The best order of 6 unequal ions on a ring

6 classical particles move on a circle of radius 1: 4 of kind A (charge q = 1), 1 of kind B (charge q = 2) and 1 of kind C (charge q = 4). A pair at chord distance r adds qq′/r. Find the order in the ground state, and enclose its energy E₀.

Bounds, including the cost of other orders, are rounded outwards (lower ones down, upper ones up), and the closest rival's energy down and its slack up. Percentages come from the printed bounds.

Clusters first. Each pair is best off diametrically opposite, which gives AA 6 × 0.5, AB 4 × 1, AC 4 × 2, BC 1 × 4. So E₀ ≥ 19. The sum of a triple's three such pair energies has the minimum (certified as below) AAA 1.732 (×4), AAB 2.859 (×6), AAC 5.032 (×6), ABC 7.859 (×4). Each pair lies in 4 triples, and dividing the total by 4 gives E₀ ≥ 21.42. The 15 clusters of 4, divided by 6, give 23.35. The 6 clusters of 5, divided by 4, give 24.99.

In a fixed cyclic order a pair's angle θ stays between 0 and 2π, and with r = 2 sin(θ/2) its energy has a second derivative of at least (1/8)qq′. Under shifts δ with Σqδ = 0, the pairs' Taylor terms ½ × (1/8)qq′(δ − δ′)² add up to (5/8)Σqδ², as Σq = 10. So trial angles with net torques G (per radian) bound their whole order by E ≥ E_trial − Σ (2/5)G²/q. Take AABAAC at 0, 46, 103, 160, 206, 283 degrees. For each later particle, a row gives the distance, the pair energy and the torque on that particle, each calculated from the angles.
A₁ | 0.781, 1.27965, 1.507 | 1.565, 1.27778, 0.508 | 1.97, 0.50771, 0.045 | 1.949, 0.51315, −0.059 | 1.245, 3.21278, −2.02
A₂ | 0.954, 2.09574, 1.93 | 1.677, 0.59618, 0.194 | 1.97, 0.50771, 0.045 | 1.758, 2.27579, −0.618
B₃ | 0.954, 2.09574, 1.93 | 1.565, 1.27778, 0.508 | 2, 4, 0
A₄ | 0.781, 1.27965, 1.507 | 1.758, 2.27579, 0.618
A₅ | 1.245, 3.21278, 2.02
particle | G | slack
A₁ | 0.019 | 0.00014
A₂ | −0.044 | 0.00077
B₃ | 0 | 0
A₄ | 0.044 | 0.00077
A₅ | −0.019 | 0.00014
C₆ | 0 | 0
The rows' pair energies sum to 6.79107 + 5.47542 + 7.37352 + 3.55544 + 3.21278. The minimum for AABAAC is therefore in [26.4064, 26.4083].

trial for AABAAC | lower | upper | gap/E₀
equal spacing | 22.2 | 27.1 | 19%
equilibrium rounded to 5° | 26.30 | 26.43 | 0.49%
equilibrium rounded to 1° | 26.4064 | 26.4083 | 0.0072%
equilibrium rounded to 0.1° | 26.407961 | 26.408037 | 0.00029%
Measured from the final upper bound, the cluster bounds leave 28%, 19%, 12% and 5.4%.

The closest rival, AAABAC, taken at 0, 45, 89, 146, 205, 283, has the torques −0.024, −0.02, 0.024, −0.017, 0.005, 0.032, so it can't go below its energy less its slack, 26.4239 − 0.0008 = 26.4231. Certifying all 3 orders (up to rotation and reflection) at their equilibria, in interval arithmetic, took under 0.01 s.
rank | order | spacings, each to the nearest degree | E, at least
1 | AABAAC | 46, 57, 57, 46, 77, 77 | 26.408028
2 | AAABAC | 45, 44, 57, 59, 78, 77 | 26.4238
3 | AAAABC | 45, 43, 44, 57, 94, 77 | 26.4965
The first equilibrium's energy is at most 26.408029. So 26.408028 ≤ E₀ ≤ 26.408029, and the ground state is AABAAC. Any inequivalent order costs at least 0.015 more, about 0.057% of E₀.